Bosons at fillings 2/3, 2 and 10 of the lowest Landau level, with V₀ = 1, V₂ = 1, V₄ = 0.5 and V₆ = 0.5

Spinless bosons on the infinite plane are confined to the lowest Landau level, with ν particles per flux quantum. A pair with relative angular momentum m costs Vₘ, with V₀ = 1, V₂ = 1, V₄ = 0.5 and V₆ = 0.5, and all others zero. We bound e, the least energy per particle, in this projected model.

Bounds are rounded outwards: lower ones down, and upper ones (the trial states' energies) up. Gaps and percentages come from the printed numbers.

The guiding centres Rⱼ have a structure factor s = ⟨|Σⱼ exp(ik·Rⱼ)|²⟩/N ≥ 0, averaged over angles and without the mean density's peak. Write x = k² and [f] = ∫s f exp(−x/2) dx. A particle has on average aₘ = 2ν − 2(−1)ᵐ + [Lₘ] ≥ 0 partners of relative angular momentum m, with Laguerre's Lₘ(x). The statistics make aₘ = 0 for odd m. With U = L₀ + L₂ + 0.5L₄ + 0.5L₆ = 3 − 7x + (23/4)x² − 2x³ + (1/3)x⁴ − (1/40)x⁵ + (1/1440)x⁶, e = ½ΣVₘaₘ = 3ν − 3 + [U]/2. Since s ≥ 0, any W ≤ U has [W] ≤ [U]. A certificate is a W whose moment the constraints bound from below. Interval arithmetic proves each inequality for all x > 0.

ν = 2/3.
W = −0.58L₁ + 0.49L₂ − 0.34L₃ + 0.21L₄ − 0.17L₅ + 0.39L₆ = −1.71x + 4.88x²/2 − 6.6x³/6 + 5.21x⁴/24 − 2.17x⁵/120 + 0.39x⁶/720 ≤ U

x | 0.5 | 1 | 1.5 | 2 | 4 | 6 | 10 | 15
U | 0.7076 | 0.0590 | 0.1931 | 0.5778 | 1.578 | 6.000 | 35.78 | 243
W | −0.3695 | −0.1705 | 0.1803 | 0.4693 | 1.075 | 5.976 | 31.07 | 239

So [W] = 4.36 + 0.49a₂ + 0.21a₄ + 0.39a₆, and e ≥ −1 + 2.18 = 1.18.

ν = 2.
W = −0.5L₁ + 0.4L₂ − 0.3L₃ + 0.1L₄ − 0.2L₅ + 0.2L₆ = −0.3 + 1.1x²/2 − 2.1x³/6 + 2.1x⁴/24 − x⁵/120 + 0.2x⁶/720 ≤ U

x | 0.5 | 1.3 | 2 | 5.2 | 7 | 10 | 14.3
U | 0.708 | 0.086 | 0.578 | 3.263 | 11.61 | 35.78 | 158
W | −0.201 | 0.081 | 0.251 | 3.144 | 9.309 | 24.14 | 140

So [W] = 3.4 + 0.6ν + 0.4a₂ + 0.1a₄ + 0.2a₆, and e ≥ 3 + 2.3 = 5.3.

ν = 10.
W = −0.4L₁ + 0.2L₂ − 0.1L₃ + 0.1L₄ − 0.2L₅ = −0.4 + 0.9x − 1.5x²/2 + 1.7x³/6 − 0.9x⁴/24 + 0.2x⁵/120 ≤ U

x | 0.5 | 1.2 | 2 | 4.4 | 7 | 10 | 13.5
U | 0.708 | 0.055 | 0.578 | 1.899 | 11.61 | 35.78 | 101
W | −0.104 | 0.016 | 0.120 | 1.869 | 4.308 | 8.600 | 73.94

So [W] = 2 + 0.8ν + 0.2a₂ + 0.1a₄, and e ≥ 27 + 5 = 32.

From above, a condensate with one vortex in each cell of area 2π has e = νΣU(G²) exp(−G²/2), over all reciprocal vectors. The triangular lattice's first shells, of six each, have G² = 4π/√3 times 1, 3 and 4, where U = 13.39, 8475 and 92430. The table sums all shells, unrounded, and its rectangular lattice is the best of 93 shapes tried. Laughlin's 1/p state has aₘ = 0 for m < p, so its energy is at most the largest that the constraints then allow.

State | ν = 2/3 | ν = 2 | ν = 10
triangular vortex lattice | 4.25 | 12.8 | 63.7
square vortex lattice | 3.59 | 10.8 | 53.9
rectangular vortex lattice, sides 1 : √3.25 | 3.35 | 10.1 | 50.2
domains of Laughlin's 1/2 and a vortex lattice | 3.79 (lattice at ν = 3/4) | 11.1 (lattice at ν = 9/4) | –

Optimized lower bounds follow, first from the pair constraints up to a given m, and last with one group of them left out.

Constraints | ν = 2/3 | ν = 2 | ν = 10 | Time
m ≤ 6 | 1.21 | 5.4 | 33.0 | 0.04 s
m ≤ 7 | 1.21 | 5.4 | 33.0 | 0.04 s
m ≤ 11 | 1.39 | 5.9 | 35.1 | 0.05 s
m ≤ 15 | 1.40 | 5.9 | 35.2 | 0.06 s
m ≤ 19 | 1.40 | 5.9 | 35.2 | 0.09 s
m ≤ 19 without the statistics' zeros | 0 | 2.9 | 26.9 | –
m ≤ 19 without aₘ ≥ 0 | 0.16 | 5.0 | 34.6 | –

With gaps relative to the best trial energy:
At ν = 2/3, 1.40 ≤ e ≤ 3.35 (58%).
At ν = 2, 5.9 ≤ e ≤ 10.1 (42%).
At ν = 10, 35.2 ≤ e ≤ 50.2 (30%).

The first amplitudes at the relaxations' optima are uncertified, and 0 means under 0.0005.

m | 0 | 2 | 4 | 6
ν = 2/3: aₘ with pair constraints | 2.82 | 0 | 0 | 0
in the best trial state | 1.82 | 2.22 | 4.84 | 0.47
ν = 2: aₘ with pair constraints | 11.95 | 0 | 0 | 0
in the best trial state | 5.45 | 6.65 | 14.53 | 1.41
ν = 10: aₘ with pair constraints | 69.04 | 0 | 0.07 | 2.74
in the best trial state | 27.23 | 33.27 | 72.67 | 7.04